Quantum Max Cut on a graph with 11 vertices and 21 edges

On 11 qubits, hᵢⱼ = (1 − SWAPᵢⱼ)/2 projects on a singlet. Bound the top eigenvalue λ of Σ hᵢⱼ over the 21 edges 1–2, 1–3, 1–8, 2–3, 2–4, 3–4, 3–8, 4–5, 4–7, 4–9, 4–10, 5–6, 5–7, 6–7, 6–8, 7–8, 8–9, 8–11, 9–10, 9–11, 10–11.

Bounds are rounded outwards (lower ones down, upper ones up). Percentages come from the printed bounds, and the share of λ that the matching achieves is rounded down.

Any state's score bounds λ from below. A maximum cut, {1,3,4,6,7,9,11} | {2,5,8,10}, misses 1–3, 3–4, 4–7, 4–9, 6–7, 9–11, and scores 15/2 as a product state. Singlets on the matching 1–2, 4–10, 5–6, 7–8, 9–11 leave 1/4 on the other edges, and score 5 + 16/4 = 9.

From above, a star of d edges has Σh ≤ (d+1)/2, so the positive parts of 2⟨h⟩ − 1 form a fractional matching. Its dual, yᵢ + yⱼ ≥ 1 with y = 1/2 on every vertex, gives λ ≤ (21 + 5.5)/2 = 13.25.

Squares of Hermitian operators are nonnegative, and expand by h² = h and {hᵢⱼ, hᵢₖ} = (hᵢⱼ + hᵢₖ − hⱼₖ)/2. Images are under the 12 symmetries generated by (5 10)(6 11)(7 9), (1 2)(4 8)(5 6)(10 11) and (1 5)(2 6)(3 7)(4 8)(10 11).
  (7 − 2(h₁,₈ + h₃,₈ + h₆,₈ + h₇,₈ + h₈,₉ + h₈,₁₁))² ≤ 49 − 14(h₁,₈ + h₃,₈ + h₆,₈ + h₇,₈ + h₈,₉ + h₈,₁₁) − 2(h₁,₃ + h₆,₇ + h₉,₁₁) (non-edges dropped), weight 1, 2 images
  (3 − 2(h₁,₂ + h₁,₃ + h₂,₃))² = 9 − 6(h₁,₂ + h₁,₃ + h₂,₃), weight 2, 3 images
The weighted sum is ≥ 0, with constant 2×49 + 3×2×9 = 152. Dropping non-edges, each coefficient of −h should reach 14:
  1–2, 5–6, 10–11: 2×6 = 12, short by 2 each
  1–3, 2–3, 5–7, 6–7, 9–10, 9–11: 2 + 2×6 = 14
  1–8, 2–4, 4–5, 4–10, 6–8, 8–11: 14
  3–4, 3–8, 4–7, 4–9, 7–8, 8–9: 14
Since h ≤ 1, λ ≤ (152 + 6)/14 < 11.2858.

Diagonalization certifies 10.33904 ≤ λ ≤ 10.33905. Measured from the lower end, the stars are 28% off and these squares 9.2%. At level k of a hierarchy, a semidefinite program finds the best sum of squares of degree-k polynomials in Paulis or swaps:
  Pauli level 1 (10 moments): λ ≤ 13.9452, 35% off
  swap level 1 (116 moments, 0.1 s): λ ≤ 10.5279, 1.8% off
  Pauli level 2 (116 moments, 0.3 s): λ ≤ 10.4361, 0.94% off
  swap level 1 plus products of two edges (485 moments, 4 s): λ ≤ 10.33908, <0.001% off

Uncertified ⟨h⟩ at swap level 1 (in brackets, the top eigenstate), for one edge of each symmetry class: 0.85 (0.93) on 1–2, 0.32 (0.28) on 1–3, 0.45 (0.38) on 1–8, 0.55 (0.60) on 3–4.

Total spin 11/2 scores 0. For each lower total spin S, the top eigenvalue, and its bound from swap level 1 with ⟨hS²⟩ = S(S+1)⟨h⟩ imposed:
  S = 9/2, irrep [10,1], dimension 11 − 1 = 10: x/2 ≈ 3.866, where x² − 12x + 33 = 0; bound 3.867
  S = 7/2, irrep [9,2], dimension 55 − 11 = 44: 7.149; bound 7.192
  S = 5/2, irrep [8,3], dimension 165 − 55 = 110: 8.457; bound 8.725
  S = 3/2, irrep [7,4], dimension 330 − 165 = 165: 9.581; bound 9.957
  S = 1/2, irrep [6,5], dimension 462 − 330 = 132: 10.339; bound 10.517
Only S = 1/2 has a bound reaching λ.

By the printed squares alone, the matching achieves 9/11.2858 ≥ 79.7% of λ.